Two-electron density-matrix bounds for trisulfane (HSSSH) with S1–S2 at 3.5 Å, (6e, 6o)

The model geometry is C2, with these bond lengths in Å: S1–S2, S2–S3 2.07; S1–H1, S3–H2 1.35. Angles: S3–S2–S1 107°, H1–S1–S2 98°. Dihedral: S3–S2–S1–H1 86°. From there S1–S2 is set to 3.5 Å, the pieces moving rigidly. H is the Coulomb Hamiltonian of 6 electrons in the 6 natural orbitals of a singlet CASSCF/def2-SVP solution, with 22 inner orbitals kept full. This finite model is defined by its integrals in double precision, and its lower bounds say nothing about the continuum.

Orbitals (main atomic weights):
1: σ(S3–H2); S3 3p 54%, H2 1s 42%
2: σ(S1–H1); S1 3p 56%, H1 1s 42%
3: σ(S1–S2); S1 3p 51%, S2 3p 44%
4: σ*(S1–S2); S1 3p 49%, S2 3p 45%
5: σ*(S1–H1); H1 1s 51%, S1 3p 38%
6: σ*(S3–H2); H2 1s 51%, S3 3p 37%

The determinant Φ with occupations |222000⟩ lies at −1193.2263 hartree. E is H's lowest singlet eigenvalue, in millihartree (mEh) from there, and −E will be called the correlation energy. How closely does each positivity condition bound E, and what does it forbid?

Energy bounds are rounded outwards (lower ones down, upper ones up). The gaps and percentages that follow come from the printed numbers, and are rounded down where marked ≥.

⟨H⟩ is linear in the one- and two-electron density matrices (the moments), so its minimum under conditions that every state obeys is a lower bound, here certified in interval arithmetic. The minimizing moments are called the optimum. With annihilators a, occupations n = a†a and their total N, ⟨B†B⟩ ≥ 0 for any linear combination B of monomials aa (D), a†a† (Q) or a†a (G). For aaa (T1) or a†aa (T2), the three-electron terms cancel in ⟨B†B + BB†⟩ ≥ 0. The moments are spin-invariant, and obey the sum rules ⟨X(N − 6)⟩ = ⟨XS_z⟩ = 0 for X = 1 or a†a. So the 6 electrons form 6 singlet and 9 triplet pairs, as do the 6 holes. The 372 distinct moments fill blocks of these sizes.
operators | size
D, Q, spin 0 | 21
D, Q, spin 1 | 15
G, spin 0 | 36
G, spin 1 | 36
T1, spin 1/2 | 70
T1, spin 3/2 | 20
T2, spin 1/2 | 216
T2, spin 3/2 | 90

H couples Φ by V = 148 mEh to a function with occupations |220200⟩ that lies Δ = 110 above it, so those two alone reach about Δ/2 − √(V² + Δ²/4) = −103. Full CI (175 singlet functions) gives a state Ψ with the leading weights |222000⟩ 0.659, |220200⟩ 0.316, |202020⟩ 0.0078, |022002⟩ 0.0077, |200220⟩ 0.0038, |020202⟩ 0.0037 and occupations 1.977, 1.975, 1.351, 0.649, 0.025, 0.023. Ψ proves E ≤ −135.7088 and is numerically exact, so a lower bound's gap to that is its own slack. Among cheaper upper bounds, CISD (55 functions) gives −124.2, CISDT (120 functions) gives −124.2 and CISDTQ (165 functions) gives −135.579.

In the ladder, Pauli caps each spin orbital at one electron. An eigenvalue is the least value of a condition's mean square over B with coefficients of norm 1, and the last column has those below −10⁻⁵ of the next two conditions, at each optimum.
conditions | E ≥ | gap | gap over −E | seconds | eigenvalues
D | −2700 | 2564.2912 | 1890% | 0.06 | Q −2.0, G −6.0
D+Pauli | −1753 | 1617.2912 | 1192% | 0.08 | Q −1.0, G −3.2
DQ | −446 | 310.2912 | 229% | 0.1 | G −2.0, T1 −0.50
DG | −137.706 | 1.9972 | 1.5% | 0.2 | Q −0.049, T1 −0.049
DQG | −136.665 | 0.9562 | 0.70% | 0.3 | T1 −0.0086, T2 −0.015
DQG+T1 | −135.7307 | 0.0219 | 0.016% | 0.3 | T2 −0.0024
DQG+T2 | −135.7107 | 0.0019 | 0.0014% | 1.9 | –
DQG+T1+T2 | −135.7106 | 0.0018 | 0.0013% | 2.0 | –

D alone lets orbital 2 [σ(S1–H1)] hold 3.00 electrons, and Pauli closes 37% of the D gap.

The D+Pauli optimum violates Q, for example on orbital 2 [σ(S1–H1)]. For B = a†₂↑a†₂↓, B†B = (1−n₂↑)(1−n₂↓) = 1 − n₂↑ − n₂↓ + n₂↑n₂↓ has the mean 0.012 in Ψ, but −0.997 in that optimum. In all, Q closes 81% of the D+Pauli gap. Imposing this inequality alone gives E ≥ −1409, or 26% of the gain from Q.

The DQ optimum violates G, for example on orbitals 3 [σ(S1–S2)], 4 [σ*(S1–S2)] and 6 [σ*(S3–H2)]. Take B₁ = a†₄↑a₆↓ and B₂ = a†₃↑a₆↓.
rounded mean of | Ψ | DQ
B₁†B₁ = (1−n₄↑)n₆↓ = n₆↓ − n₄↑n₆↓ | 0.008 | −0.200
B₂†B₂ = (1−n₃↑)n₆↓ = n₆↓ − n₃↑n₆↓ | 0.004 | −0.213
B₁†B₂ = −n₆↓a†₃↑a₄↑ | 0.000 | −0.706
The last column's −0.213 for B₂ is already impossible, and the cross term makes it worse. For B = B₁ + B₂, ⟨B†B⟩ = −0.200 − 0.213 − 2×0.706 = −1.825, against 0.012 in Ψ. In all, G closes 99.7% of the DQ gap. Imposing this 2×2 block alone gains next to nothing. All of G on these 3 orbitals gains next to nothing.

The DG optimum violates Q, for example on orbitals 2 [σ(S1–H1)], 3 [σ(S1–S2)] and 4 [σ*(S1–S2)]. Take B₁ = a†₂↑a†₂↓ and B₂ = a†₃↑a†₄↓.
rounded mean of | Ψ | DG
B₁†B₁ = (1−n₂↑)(1−n₂↓) = 1 − n₂↑ − n₂↓ + n₂↑n₂↓ | 0.012 | 0.013
B₂†B₂ = (1−n₃↑)(1−n₄↓) = 1 − n₃↑ − n₄↓ + n₃↑n₄↓ | 0.000 | 0.000
B₁†B₂ = a₂↓a₂↑a†₃↑a†₄↓ = a†₃↑a†₄↓a₂↓a₂↑ | 0.000 | −0.026
In the last column B₂ has a mean square of about zero, which by Cauchy–Schwarz leaves no room for such a cross term. For B = B₁ + B₂, ⟨B†B⟩ = 0.013 + 0.000 − 2×0.026 = −0.039, against 0.012 in Ψ. In all, Q closes 52% of the DG gap. Imposing this 2×2 block alone gives E ≥ −137.344, or 35% of the gain from Q. All of Q on these 3 orbitals gives E ≥ −136.821, or 85% of that gain.

The DQG optimum violates T1, for example on orbitals 1 [σ(S3–H2)], 2 [σ(S1–H1)] and 5 [σ*(S1–H1)]. Take B₁ = a₂↓a₂↑a₁↑ and B₂ = a₅↓a₅↑a₁↑ (braces are anticommutators).
rounded mean of | Ψ | DQG
{B₁†, B₁} = n₁↑n₂↑n₂↓ + (1−n₁↑)(1−n₂↑)(1−n₂↓) = 1 − n₁↑ − n₂↑ − n₂↓ + n₁↑n₂↑ + n₁↑n₂↓ + n₂↑n₂↓ | 0.976 | 0.994
{B₂†, B₂} = n₁↑n₅↑n₅↓ + (1−n₁↑)(1−n₅↑)(1−n₅↓) | 0.023 | 0.006
{B₁†, B₂} = [n₁↑ + (1−n₁↑)]a†₂↑a†₂↓a₅↓a₅↑ = a†₂↑a†₂↓a₅↓a₅↑ | −0.108 | −0.110
In the last column the cross term's size exceeds the Cauchy–Schwarz limit √(0.994×0.006) = 0.077. For B = B₁ + 7B₂, ⟨B†B + BB†⟩ = 0.994 + 49×0.006 − 14×0.110 = −0.252, against 0.591 in Ψ. In all, T1 closes 98% of the DQG gap. Imposing this 2×2 block alone gains next to nothing. All of T1 on these 3 orbitals gains next to nothing.

T2 closes 99.8% of the DQG gap. Its eigenvalue −0.015 at that optimum belongs to B = 0.51 n₆↑a₁↑ + 0.51 n₆↓a₁↑ − 0.48 n₁↓a₁↑ + 0.22 n₂↑a₁↑ + 0.22 n₂↓a₁↑ + …

The DQG+T1 optimum violates T2, for example on orbitals 3 [σ(S1–S2)], 4 [σ*(S1–S2)] and 5 [σ*(S1–H1)]. Take B₁ = a†₄↓a₃↓a₃↑, B₂ = n₃↓a₄↑, B₃ = n₄↓a₄↑ and B₄ = n₅↓a₄↑, with {B₁†, B₄} = 0.
rounded mean of | Ψ | DQG+T1
{B₁†, B₁} = n₃↑n₃↓(1−n₄↓) + (1−n₃↑)(1−n₃↓)n₄↓ = n₄↓ + n₃↑n₃↓ − n₃↑n₄↓ − n₃↓n₄↓ | 0.9987 | 0.9986
{B₂†, B₂} = n₃↓n₄↑ + n₃↓(1−n₄↑) | 0.6754 | 0.6757
{B₃†, B₃} = n₄↑n₄↓ + (1−n₄↑)n₄↓ | 0.3246 | 0.3243
{B₄†, B₄} = n₄↑n₅↓ + (1−n₄↑)n₅↓ | 0.0124 | 0.0125
{B₁†, B₂} = −a†₃↓a₄↑a₃↓a†₃↑a†₃↓a₄↓ = −a†₃↑a†₃↓a₄↓a₄↑ | 0.4675 | 0.4674
{B₁†, B₃} = a†₃↑a†₃↓a₄↓a†₄↓a₄↓a₄↑ = a†₃↑a†₃↓a₄↓a₄↑ | −0.4675 | −0.4674
{B₂†, B₃} = n₃↓n₄↑n₄↓ + n₃↓(1−n₄↑)n₄↓ = n₃↓n₄↓ | 0.0004 | 0.0004
{B₂†, B₄} = n₃↓n₄↑n₅↓ + n₃↓(1−n₄↑)n₅↓ = n₃↓n₅↓ | 0.0081 | 0.0117
{B₃†, B₄} = n₄↑n₄↓n₅↓ + (1−n₄↑)n₄↓n₅↓ = n₄↓n₅↓ | 0.0039 | 0.0004
For B = 7B₁ − 5B₂ + 10B₃ + 4B₄, the last column gives ⟨B†B + BB†⟩ = 49×0.9986 + 25×0.6757 + 100×0.3243 + 16×0.0125 − 70×0.4674 − 140×0.4674 − 100×0.0004 − 40×0.0117 + 80×0.0004 = −0.1761, against 0.2527 in Ψ. In all, T2 closes 92% of the DQG+T1 gap. Imposing this 4×4 block alone gives E ≥ −135.7282, or 12% of the gain from T2. All of T2 on these 3 orbitals gives E ≥ −135.7271, or 18% of that gain.

The optima's moments, here and above, are uncertified. In this selection, n with no arrow counts both spins.
rounded mean of | Ψ | DQG+T1+T2 | DQG+T1 | DQG | DQ
n₁ | 1.977 | 1.977 | 1.977 | 1.977 | 1.000
n₂ | 1.975 | 1.975 | 1.975 | 1.974 | 1.000
n₃ | 1.351 | 1.351 | 1.351 | 1.360 | 1.000
n₄ | 0.649 | 0.649 | 0.649 | 0.640 | 1.000
n₅ | 0.025 | 0.025 | 0.025 | 0.026 | 1.000
n₆ | 0.023 | 0.023 | 0.023 | 0.023 | 1.000
a†₄↑a†₄↓a₃↓a₃↑ | −0.467 | −0.467 | −0.467 | −0.466 | −0.018
a†₅↑a†₅↓a₂↓a₂↑ | −0.108 | −0.108 | −0.108 | −0.110 | 0.000
a†₆↑a†₆↓a₁↓a₁↑ | −0.107 | −0.107 | −0.107 | −0.107 | 0.000

So −135.7106 ≤ E ≤ −135.7088. CISD provably holds at least 124.2/136.665 ≥ 90.8% of the correlation energy by DQG, and 124.2/135.7106 ≥ 91.5% by DQG+T1+T2.